The low levels of HeH₁₀¹¹⁺ as a centred octahedron with a larger concentric tetrahedron

Nucleus 1 (charge 2) is at the origin; nuclei 2–7 (charge 1) are 1.6 from the origin along ±x, ±y and ±z; nuclei 8–11 (charge 1) are 2.4 from the origin along (1,1,1), (1,−1,−1), (−1,1,−1) and (−1,−1,1). They are held fixed. An electron in ℝ³, at distances r₁, …, r₁₁ from them, has H = −½Δ − 2/r₁ − 1/r₂ − … − 1/r₁₁ in atomic units. Which levels lie below −4.06125, and in what order?

Bounds are rounded outwards (lower ones down, upper ones up). Gaps come from the printed bounds.

The point group Td makes the sites within {2–7} and {8–11} equivalent. Its 5 symmetry sectors are named here by a function that belongs to each, about the centroid, (s) being the invariant one; (x²−y²) is 2-fold, and (x,y,z) and (z(x²−y²)) are 3-fold. The second level of (s) is called 2(s). One s orbital on each of the 11 sites spans 3×(s), 2×(x,y,z) and (x²−y²), and the 33 p orbitals span 2×(s), 6×(x,y,z), 2×(x²−y²) and 3×(z(x²−y²)).

The table gives the distances Rᵢⱼ and, from their unrounded values, the potential of the other charges Zⱼ and ⟨H⟩ (rounded up) in each nucleus's own 1s orbital.
site | to 1 | to 2–7 | to 8–11 | Σ Zⱼ/Rᵢⱼ | 1s energy
1 | – | 1.6 (×6) | 2.4 (×4) | 5.42 | −7.38
2 | 1.6 | 2.26 (×4), 3.2 | 1.97 (×2), 3.57 (×2) | 4.90 | −5.14
8 | 2.4 | 1.97 (×3), 3.57 (×3) | 3.92 (×3) | 3.96 | −4.34

By Birman–Schwinger, the levels below −(2.85)²/2 are as many as the eigenvalues above 2.85 of Σ ZᵢPᵢₙ/n, where Zᵢ is site i's charge and Pᵢₙ projects on its shell n of Sturmians (hydrogen orbitals with exponent 2.85) in the inner product of −½Δ + 4.06125. Past shell N, replacing 1/n by 0 can only lower that count, and by 1/(N+1) only raise it. The larger count is finite once 12/(N+1) < 2.85, from N = 4 on. Interval arithmetic gives these numbers of levels in each sector, and of states in all:
N | (s) | (x,y,z) | (x²−y²) | others | states | time
2 | ≥0 | ≥0 | ≥0 | ≥0 | ≥0 | 10 ms
3 | ≥1 | ≥0 | ≥0 | ≥0 | ≥1 | 20 ms
4 | 1–5 | 0–5 | 0–2 | 0–1 | 1–27 | 50 ms
6 | 2–3 | 1–2 | 0–1 | 0 | 5–11 | 90 ms
8 | 2 | 2 | 1 | 0 | 10 | 0.2 s
So exactly 10 states, not counting spin, lie below −4.06125.

Moving the exponent from 2.85 until a count changes encloses each level E.
level | N=4 (0.2 s) | N=8 (0.5 s) | N=12 (4.2 s) | functions | last gap/(−E)
1(s) | [−8.45, −5.74] | [−7.48, −7.29] | [−7.427, −7.373] | 403 | 0.7%
2(s) | [−6.19, −3.17] | [−5.20, −4.99] | [−5.143, −5.091] | 403 | 1%
1(x,y,z) | [−6.00, −3.95] | [−5.512, −5.464] | [−5.5016, −5.4925] | 989 | 0.2%
2(x,y,z) | [−5.35, −2.61] | [−4.370, −4.283] | [−4.355, −4.342] | 989 | 0.3%
1(x²−y²) | [−5.55, −2.83] | [−4.68, −4.54] | [−4.655, −4.634] | 595 | 0.5%
Of 8 pairs of levels in different sectors, these columns order 2, 8 and 8. N = 12 proves 1(s) < 1(x,y,z) < 2(s) < 1(x²−y²) < 2(x,y,z). For the ground level, the first table's −7.38 is a better ceiling.

The first excitation, to 1(x,y,z), costs between 1.87 and 1.94.

With all lengths times 0.5, N = 12 gives 1(s) in [−12.418, −12.403], 1(x,y,z) in [−8.8675, −8.8614], 2(s) in [−7.323, −7.301], 1(x²−y²) in [−6.4502, −6.4409] and 2(x,y,z) in [−6.2597, −6.2533]. So these levels have the same order at both sizes.